Bounds on the addition energy of a seven-site cluster with 11 bonds in the Hubbard model

The seven sites have one orbital each, and the 11 bonds are 1–2–3–4–5–6, 1–4, 2–5, 2–6, 3–6, 4–6 and 5–7. The Hamiltonian is H = −t Σ hᵢⱼ + U Σ nᵢ↑nᵢ↓, where hᵢⱼ = Σσ (c†ᵢσ cⱼσ + h.c.) hops along a bond. Here t = 1 and U = 3, so energies are in units of t.

E(N) is the lowest energy of this finite lattice model with N electrons and any spin. We bound Δ = E(9) + E(7) − 2E(8).

Bounds are rounded outwards (lower ones down, upper ones up). Differences and percentages come from the printed numbers.

The one-electron levels are −3.508, −0.793, −0.316, 0, 0.610, 1.472 and 2.535, so eight free electrons close a shell below a gap of 0.610. Site by site, the frontier orbitals are (0, 0.71, 0, −0.71, 0, 0, 0) at 0 and (0.09, −0.03, 0.62, −0.03, −0.37, −0.32, 0.60) at 0.610.

energy | N = 7 | N = 8 | N = 9 | second difference
free electrons | −9.234 | −9.234 | −8.624 | 0.610
least interaction energy | 0 | 3 | 6 | 0
best determinant found (upper bounds) | −4.666 | −2.491 | −0.137 | 0.179
Lanczos vector (upper bounds) | −5.243 | −2.997 | −0.692 | 0.059

The Lanczos vectors have spins 1/2, 0 and 1/2. To prove Δ > 0, lower bounds on E(7) and E(9) must add up to more than 2×(−2.997) = −5.994. For each N we minimize ⟨H⟩ over moments for which ⟨A†B⟩ is a positive semidefinite matrix and ⟨A†(Σnᵢ − N)⟩ = 0, averaging over the symmetry (2↔4), and verify the dual solution in interval arithmetic. For N = 7 and 9 every multiplet has a member with total Sᶻ = ½, so that is fixed too. At odd N, operators that lead to an impossible sector are set to annihilate the state. Rung 0 draws A and B from 1, cᵢσ, nᵢ, nᵢ↑nᵢ↓, cᵢ↑cᵢ↓ and the spins Sᵢ, and each later rung adds a family, all together with adjoints, spin-rotated images and i ↔ j.

rung | added | most moments | seconds | E(7) ≥ | E(8) ≥ | E(9) ≥ | Δ ≥ | Δ ≤
0 | – | 223 | 0.2 | −8.760 | −5.960 | −2.599 | −5.365 | 5.985
1 | nᵢ↓cᵢ↑ on the 7 sites | 317 | 0.2 | −6.034 | −4.012 | −1.151 | −1.191 | 2.089
2 | Sᶻᵢcⱼ↑ + S⁻ᵢcⱼ↓ on the 11 bonds | 806 | 1.2 | −5.510 | −3.489 | −0.855 | −0.371 | 1.043
3 | Sᶻᵢcₖ↑ + S⁻ᵢcₖ↓ on the 8 pairs i, k two bonds apart | 1468 | 4.1 | −5.375 | −3.279 | −0.774 | −0.155 | 0.623
4 | c†ᵢσ cⱼσ′ and cᵢσ cⱼσ′ on the 11 bonds | 1863 | 8.8 | −5.366 | −3.268 | −0.762 | −0.134 | 0.601
5 | c†ⱼ↓cᵢ↑cᵢ↓ on the 11 bonds | 2607 | 19 | −5.337 | −3.218 | −0.737 | −0.080 | 0.501
6 | nᵢcⱼ↑ on the 11 bonds | 3569 | 44 | −5.320 | −3.188 | −0.721 | −0.047 | 0.441

No rung decides the sign of Δ, which the trial states put at 0.059. The last brackets on the three energies are 0.077, 0.191 and 0.029 wide, which makes that on Δ 0.488 wide, or 827% of the trial states' |Δ|.

Rung 5 gives these bounds when it is told less about the sector.

rung 5 with | E(7) ≥ | E(8) ≥ | E(9) ≥ | Δ ≥ | Δ ≤
no condition on Sᶻ | −5.357 | −3.218 | −0.769 | −0.132 | 0.501
only ⟨Σnᵢ⟩ = N | −5.357 | −3.221 | −0.770 | −0.133 | 0.507

These are some of the last rung's uncertified moments, with the symmetry-averaged trial states' in brackets.

moment | N = 7 | N = 8 | N = 9
⟨n₁⟩ | 1.149 (1.198) | 1.286 (1.311) | 1.435 (1.443)
⟨n₂⟩ | 0.996 (1.001) | 1.175 (1.018) | 1.428 (1.432)
⟨n₃⟩ | 0.952 (0.922) | 1.109 (1.166) | 1.213 (1.212)
⟨n₅⟩ | 0.980 (0.970) | 1.080 (1.151) | 1.156 (1.149)
⟨n₆⟩ | 0.917 (0.910) | 1.061 (1.135) | 1.141 (1.142)
⟨n₇⟩ | 1.010 (0.998) | 1.114 (1.201) | 1.198 (1.190)
Σ⟨nᵢ↑nᵢ↓⟩ | 0.886 (0.938) | 1.557 (1.582) | 2.395 (2.413)

Around other electron numbers, rung 4 gives:

N | E(N) ≥ | E(N) ≤ | Δ ≥ | trial Δ | Δ ≤
4 | −7.405 | −7.332 | – | – | –
5 | −7.171 | −7.067 | 0.064 | 0.241 | 0.449
6 | −6.665 | −6.561 | 0.585 | 0.812 | 1.020
7 | −5.366 | −5.243 | 0.553 | 0.928 | 1.174
8 | −3.268 | −2.997 | −0.134 | 0.059 | 0.601
9 | −0.762 | −0.692 | 0.370 | 0.675 | 0.815
10 | 2.254 | 2.288 | 0.673 | 0.751 | 0.819
11 | 6.011 | 6.019 | 0.546 | 0.581 | 0.597
12 | 10.330 | 10.331 | – | – | –